The lowest level of charges 5 and 1 in a plane at R = 0.068, by local energies

In atomic units and in the 2D continuum, one electron has h = −∇²/2 − 5/r₁ − 1/r₂, with the two centres fixed 0.068 apart. Bound its lowest energy E.

Final and intermediate bounds are rounded outwards (lower ones down, upper ones up), with their coefficients and those of P rounded in the safe direction. Gaps come from the printed bounds.

1. The united atom. Giving the centres 5/6 and 1/6 of the kinetic energy makes h an average of two atoms of charge 6, whose lowest level here has n = 1/2: E ≥ −6²/(1/2) = −72.

2. Separation. Put ξ = (r₁ + r₂)/0.068, η = (r₂ − r₁)/0.068, x = (1 − η)/2 and ψ = (ξ + c)^σ·e^(βη − pξ)P(x), with σ = 0.408/(2p) − 1/2. Then hψ/ψ + 2p²/0.068² = (GP/P − f)/(2r₁r₂), where y = 1/(ξ + c),
f = σ[2pc + σ − 2(p(c² − 1) + c(σ − 1/2))y + (σ − 1)(c² − 1)y²] and GP = x(1 − x)(4(p² − β²)P + 4βP′ − P″) + (1 − 2x)((β − 0.272)P − (1/2)P′).
By Barta's inequality, P > 0 and GP ≥ P·max f prove that h is at least −2p²/R², with R the distance between the centres. P comes from the power series, and a polynomial is nonnegative on [0, 1] if its coefficients' running sums are.
At p = 0.3861, σ = 0.408/0.7722 − 1/2 ≈ 0.028361, and c = 1.4 gives f ≤ 0.03147 + 0.01643y − 0.02645y² ≤ 0.03403 for 0 < y ≤ 1/2.4.
With β = 0.2, P = 1 − 0.2121x + 0.0736x² has GP − 0.03403P = 0.00002 + 0.000201803x + 0.014663240636x² + 0.017487264388x³ − 0.032111153024x⁴, with running sums 0.00002, 0.000221803, 0.014885043636, 0.032372308024, 0.000261155.
So E ≥ −2·0.3861²/0.068² ≥ −64.479.
At p = 0.3852, σ = 0.408/0.7704 − 1/2 ≈ 0.029595, and c = 1.4 gives f ≤ 0.03280 + 0.01710y − 0.02757y² ≤ 0.03546 for 0 < y ≤ 1/2.4.
With β = 0.2, P = 1 − 0.215x + 0.0712x² + 0.0007x³ + 0.002x⁴ has GP − 0.03546P = 0.00004 + 0.00002006x + 0.0001367136x² + 0.000309902992x³ + 0.00604299072x⁴ − 0.005548428992x⁵ − 0.00086703232x⁶, with running sums 0.00004, 0.00006006, 0.0001967736, 0.000506676592, 0.006549667312, 0.00100123832, 0.000134206.
So E ≥ −2·0.3852²/0.068² ≥ −64.178.

3. The reverse inequality. If GP ≤ fP everywhere, ψ is a trial state with energy at most −2p²/0.068². With c = 1.4, p = 0.3835 gives f ≥ 0.035320 + 0.018342y − 0.029686y² ≥ 0.03532.
With β = 0.2, P = 1 − 0.21464x + 0.06966x² + 0.00043x³ + 0.0018x⁴ + 0.00017x⁵ has GP − 0.03532P = −0.0000078352x − 0.00001802216x² − 0.0000065449x³ − 0.00007870347x⁴ − 0.00000228847x⁵ − 0.00135363107x⁶ − 0.00007280913x⁷, with running sums 0, −0.0000078352, −0.00002585736, −0.00003240226, −0.00011110573, −0.0001133942, −0.00146702527, −0.0015398344.
So E ≤ −2·0.3835²/0.068² ≤ −63.612.

Result: −64.178 ≤ E ≤ −63.612. Relative to the trial state's total binding, 63.612, the gaps are 13.2% (united atom), 1.4% (P of degree 2) and 0.89% (P of degree 4). Numerical separation gives −64.105 (uncertified), 0.073 above the lower bound and 0.493 below the upper. At p = 0.3852, the best functions of ξ and η would have max f ≈ 0.035274 and min GP/P ≈ 0.035702 (uncertified), where the proof has 0.03546 for both.
With the centres' own energy 5/0.068, the total lies between 9.351 and 9.918, at least 59.351 above the separated limit −50.

Second case. One electron has h = −∇²/2 − 5/r₁ − 1/r₂, with the two centres fixed 0.14 apart.

1. The united atom. As in the last case.

2. Separation. Put ξ = (r₁ + r₂)/0.14, η = (r₂ − r₁)/0.14, x = (1 − η)/2 and ψ = (ξ + c)^σ·e^(βη − pξ)P(x), with σ = 0.84/(2p) − 1/2. Then hψ/ψ + 2p²/0.14² = (GP/P − f)/(2r₁r₂), where y = 1/(ξ + c),
f = σ[2pc + σ − 2(p(c² − 1) + c(σ − 1/2))y + (σ − 1)(c² − 1)y²] and GP = x(1 − x)(4(p² − β²)P + 4βP′ − P″) + (1 − 2x)((β − 0.56)P − (1/2)P′).
At p = 0.769, σ = 0.84/1.538 − 1/2 ≈ 0.046164, and c = 1.2 gives f ≤ 0.0874 + 0.0191y − 0.0193y² ≤ 0.0921 for 0 < y ≤ 1/2.2.
With β = 0.5, P = 1 − 0.31x + 0.2x² has GP − 0.0921P = 0.0029 + 0.002595x + 0.36364836x² − 0.07962356x³ − 0.2730888x⁴, with running sums 0.0029, 0.005495, 0.36914336, 0.2895198, 0.016431.
So E ≥ −2·0.769²/0.14² ≥ −60.343.
At p = 0.76, σ = 0.84/1.52 − 1/2 ≈ 0.052632, and c = 1.2 gives f ≤ 0.0988 + 0.0214y − 0.0219y² ≤ 0.1041 for 0 < y ≤ 1/2.2.
With β = 0.5, P = 1 − 0.3282x + 0.1665x² + 0.0241x³ has GP − 0.1041P = 0.00015762x + 0.00047007x² + 0.35978007x³ − 0.32830896x⁴ − 0.03158064x⁵, with running sums 0, 0.00015762, 0.00062769, 0.36040776, 0.0320988, 0.00051816.
So E ≥ −2·0.76²/0.14² = −2888/49 ≥ −58.939.
At p = 0.7566, σ = 0.84/1.5132 − 1/2 ≈ 0.055115, and c = 1.21 gives f ≤ 0.10396 + 0.02064y − 0.02416y² ≤ 0.10837 for 0 < y ≤ 1/2.21.
With β = 0.4, P = 1 − 0.537x + 0.239x² − 0.026x³ + 0.017x⁴ has GP − 0.10837P = 0.00013 + 0.00068893x + 0.00331656312x² + 0.00208243024x³ + 0.0555275364x⁴ − 0.03241970768x⁵ − 0.02804616208x⁶, with running sums 0.00013, 0.00081893, 0.00413549312, 0.00621792336, 0.06174545976, 0.02932575208, 0.00127959.
So E ≥ −2·0.7566²/0.14² ≥ −58.413.
At p = 0.7559, σ = 0.84/1.5118 − 1/2 ≈ 0.055629, and c = 1.21 gives f ≤ 0.10486 + 0.02080y − 0.02438y² ≤ 0.10930 for 0 < y ≤ 1/2.21.
With β = 0.4, P = 1 − 0.5386x + 0.23674x² − 0.02689x³ + 0.01644x⁴ + 0.00224x⁵ has GP − 0.10930P = 0.00000422x + 0.000030243336x² + 0.0000406713416x³ + 0.0000823981588x⁴ + 0.0446627832692x⁵ − 0.040569857208x⁶ − 0.0036860078976x⁷, with running sums 0, 0.00000422, 0.000034463336, 0.0000751346776, 0.0001575328364, 0.0448203161056, 0.0042504588976, 0.000564451.
So E ≥ −2·0.7559²/0.14² ≥ −58.305.

3. The reverse inequality. If GP ≤ fP everywhere, ψ is a trial state with energy at most −2p²/0.14². With c = 1.21, p = 0.7531 gives f ≥ 0.108477 + 0.021425y − 0.025232y² ≥ 0.10847.
With β = 0.3, P = 1 − 0.7369x + 0.3597x² − 0.0859x³ + 0.0262x⁴ − 0.0022x⁵ + 0.001x⁶ has GP − 0.10847P = −0.00002 − 0.000116017x − 0.000230765436x² − 0.000711513696x³ − 0.001111202864x⁴ + 0.001433003124x⁵ + 0.000682198304x⁶ − 0.000572356992x⁷ − 0.00190863844x⁸, with running sums −0.00002, −0.000136017, −0.000366782436, −0.001078296132, −0.002189498996, −0.000756495872, −0.000074297568, −0.00064665456, −0.002555293.
So E ≤ −2·0.7531²/0.14² ≤ −57.873.

Result: −58.305 ≤ E ≤ −57.873. Relative to the trial state's total binding, 57.873, the gaps are 24.4% (united atom), 4.3% (P of degree 2), 1.8% (P of degree 3), 0.93% (P of degree 4) and 0.75% (P of degree 5). Numerical separation gives −58.253 (uncertified). At p = 0.7559, the best functions of ξ and η would have max f ≈ 0.109213 and min GP/P ≈ 0.109866 (uncertified), where the proof has 0.10930 for both.
With the centres' own energy 5/0.14, the total lies between −22.591 and −22.158, at least 27.409 above the separated limit −50.